Self-gravitating matter in 3D: 24 fermions with 8, 8 and 8 in three internal states

In the 3D continuum, with ħ = G = m = 1, 24 fermions with 8, 8 and 8 in three internal states have H = Σ pᵢ²/2 − Σ 1/rᵢⱼ, with 276 pairs. Bound the lowest energy E at zero total momentum.

Final and intermediate bounds are rounded outwards (lower ones down, upper ones up). Gaps come from the printed bounds.

1. Pairs. Since Σ pᵢ² = Σ (pᵢ − pⱼ)²/24, H is 1/12 of a sum over pairs of −∇² − 12/r, whose lowest even and odd levels are −36 and −9. Ignoring the Pauli principle, E ≥ −23·36 = −828.
The swaps of internal states sum to at least the total content (column − row) of the Young diagram with rows 8, 8, 8, which is 28 + 20 + 12 = 60. So on average at least 168 pairs are odd in space, and E ≥ −(1/12)(108·36 + 168·9) = −450.

2. Each particle as a nucleus. Following Lévy-Leblond, H = Σᵢ Σⱼ (pⱼ²/46 − 1/(2rᵢⱼ)) over j ≠ i. For each i the other 23 are independent fermions with levels −23/(8n²), where n = 1, 2, 3, … has 1, 4, 9, … orbitals.
For 24 choices of i they fill the shells as 3, 12, 8, and Σ 1/n² = 3 + 12/4 + 8/9 = 62/9.
So E ≥ −(23/8)·(24·(62/9)) = −1426/3 ≥ −475.4.

3. A determinant. Fill the unit oscillator's orbitals, labelled by Cartesian quanta: (0,0,0) (1,0,0) (0,1,0) (0,0,1) (2,0,0) (1,1,0) (1,0,1) (0,2,0) for three internal states. The pair distribution follows from the form factors ⟨a|e^(ik·r)|b⟩, quoted without e^(−x/2), where x = k²/2. Each mode contributes the Laguerre polynomial Lₙ(y) on the diagonal, and the squared modulus (m!/n!)y^(n−m)[Lₘ^(n−m)(y)]² between m < n quanta, with y half the square of that component of k.
Averaged over directions, the square of the diagonal form factors' sum is 576 − 528x + 174.6x² − 846x³/35 + 43x⁴/35.
Exchange removes the sum of all squared moduli, 8 + 49x²/15 − 18x³/35 + 43x⁴/315 (each of three internal states).
Halving the rest, Σ⟨e^(ik·rᵢⱼ)⟩ = (276 − 264x + 82.4x² − 396x³/35 + 43x⁴/105)e^(−x). By Fourier transformation, xʲe^(−x) adds to ⟨rˢ⟩ the Gaussian's value times (−s/2)(1 − s/2)…(j − 1 − s/2).
In Σ⟨1/rᵢⱼ⟩ the powers of x count as 1, 1/2, 3/4, 15/8, … times √(2/π), which gives (276 − 132 + 61.8 − 297/14 + 43/16)·√(2/π) ≥ 149.42.
No particle can lose a quantum, so the centre of mass is in its ground state, and the relative motion has the oscillator energy 33 + 69/2 = 135/2, half of it kinetic.
The best dilation gives E ≤ −149.42²/135 ≤ −165.3. Jensen's inequality with Σ⟨rᵢⱼ²⟩ = 1620 would have given only −276³/(1620·135) ≤ −96.1.

Result: −450 ≤ E ≤ −165.3. Relative to the trial state's total binding, 165.3, the gaps are 401% (pairs), 172% (even and odd pairs) and 188% (Lévy-Leblond). As bosons in one Gaussian, the 24 would reach −(276·√(2/π))²/69 ≤ −702.8, so the Pauli principle costs at least 252.8.